Band bottom of a hexagonal array of quantum dots with space group P3̄m1

A particle in the infinite continuum has H = −∇²/(4π²) + V. The cell is spanned by two unit vectors 120° apart and a perpendicular one of length 0.8. With centres in fractional coordinates, V = −3 in balls of radius 0.18 centred at (1/3, 2/3, 0.35) and (2/3, 1/3, 0.65); and V = 0 elsewhere. Bound its least energy E₀.

Bounds are rounded outwards (lower ones down, upper ones up), and each term in a sum's upper bound is rounded up. Percentage widths come from the printed numbers.

The balls fill f = 2×(4π/3)×0.18³/(0.8×√3/2) ≈ 0.07052 of the cell. So ⟨V⟩ ≈ −0.2116, its variance is σ² ≈ 0.5899, and −3 ≤ E₀ ≤ −0.211. Wave vectors are listed in the reciprocal basis, so exp(2πi G·r) is periodic for integers G = (h, j, l), and |G|² = (4/3)[h² + hj + j² + 1.171875l²]. The ground state is periodic, and every wave but the constant has kinetic energy t = |G|² ≥ 4/3. Temple's bound fails, since 4/3 − 3 doesn't exceed ⟨V⟩. Capping all those t at 4/3 lowers H to 4/3 + V minus 4/3 times the projector on the constant. So E is a lower bound if 4/3 + V − E is positive, with harmonic mean at least 4/3. At E = −1.822 that mean is 1/(0.07052/(4/3 − 1.178) + 0.92948/(4/3 + 1.822)) ≈ 1.3359.

The Fourier coefficients are V(G) = V f F S, where F = 3(sin x − x cos x)/x³ at x = 2π|G| × radius, and S is the mean of exp(−2πi G·r) over the centres. Let w sum |V(G)|² over a set of equivalent G, so that by Parseval the w total σ². Off the constant, H ≥ t − 3, so by the Schur complement any E below −5/3 with Σ w/(t − 3 − E) ≤ ⟨V⟩ − E is a lower bound. Try E = −1.705, with F and w calculated from unrounded values:

G | count | t | x | F | S | w | w/(t − 1.295) ≤
(1, 0, 0) | 6 | 4/3 | 1.31 | 0.840 | −0.5 | 0.047318 | 1.2344
(0, 0, 1) | 2 | 1.5625 | 1.41 | 0.814 | −0.588 | 0.02049 | 0.0766
(1, 0, 1) | 6 | 139/48 | 1.92 | 0.675 | −0.407 | 0.0203 | 0.0127
(0, 1, 1) | 6 | 139/48 | 1.92 | 0.675 | 0.995 | 0.12115 | 0.0757
(1, 1, 0) | 6 | 4 | 2.26 | 0.573 | 1 | 0.08832 | 0.0327
(2, 0, 0) | 6 | 16/3 | 2.61 | 0.465 | −0.5 | 0.0145 | 0.0036
(1, 1, 1) | 12 | 5.5625 | 2.67 | 0.447 | −0.588 | 0.037127 | 0.0087
(0, 0, 2) | 2 | 6.25 | 2.83 | 0.398 | −0.309 | 0.00135 | 0.0003

The remaining 0.2393, or 41% of σ², has t ≥ 331/48 and adds at most 0.0428. The total, 1.4875, is under ⟨V⟩ − E ≥ 1.4934, so E₀ ≥ −1.705, which beats −1.822.

In real space, cut out a ball of radius 0.312 around each dot, with a free (Neumann) wall, which can only lower the energy. These don't overlap, and H ≥ 0 between them. At E = −0.85 the radial solution sin(qr)/r has q ≈ 9.213, no node, and u′/u ≈ −6.36 at r = 0.18. The outer solution, with decay rate 5.793 and no slope at the wall, has the lower value −6.37 there. Joined, they make a positive u with Hu ≥ Eu, so E₀ ≥ −0.85, which is better than −1.705.

Now keep all waves below t = Λ, and write [g] for a function's matrix in them. Schur's bound subtracts ([V²] − [V]²)/(Λ − 3 − E) from [V]. Capping the kinetic energy at Λ replaces [V] by [1/(Λ + V − E)]⁻¹ − Λ + E, since a positive g is at least [1/g]⁻¹. Either way, E is a lower bound if t plus that matrix has no eigenvalue below E.

waves | Λ | Ritz (upper) | Schur | capped | width/(⟨V⟩ − E₀) | time
1 | 4/3 | −0.21 | −2.00 | −1.83 | 534% | 3 ms
21 | 4 | −0.34 | −0.99 | −0.75 | 135% | 4 ms
47 | 6.90 | −0.44 | −0.66 | −0.59 | 49% | 6 ms
149 | 14.1 | −0.508 | −0.542 | −0.538 | 9.9% | 25 ms
393 | 26.9 | −0.511 | −0.525 | −0.524 | 4.3% | 0.2 s
977 | 148/3 | −0.5147 | −0.5194 | −0.5193 | 1.5% | 1.9 s

So −0.5193 ≤ E₀ ≤ −0.5147. The table's percentages take ⟨V⟩ − E₀ as 0.3031. From 149 waves on, the width falls about as Λ^−1.5. The Ritz state has kinetic energy 0.52, and 35% of its weight in the balls, which fill 7.1%.

Second-order perturbation theory has Σw/t ≈ 0.0355 + 0.0131 + 0.0070 + 0.0418 + 0.0221 + 0.0027 + 0.0067 + 0.0002, plus at most 0.0348. Its energy, in [−0.376, −0.340], is provably too high.

At other strengths:

V scaled by | ⟨V⟩ | capped, one wave | E₀ from 393 waves
−1 | 0.212 | 0.066 | [0.1231, 0.1252]
0.25 | −0.053 | −0.103 | [−0.0639, −0.0634]
1 | −0.212 | −1.822 | [−0.524, −0.511]
4 | −0.846 | −10.772 | [−7.38, −7.18]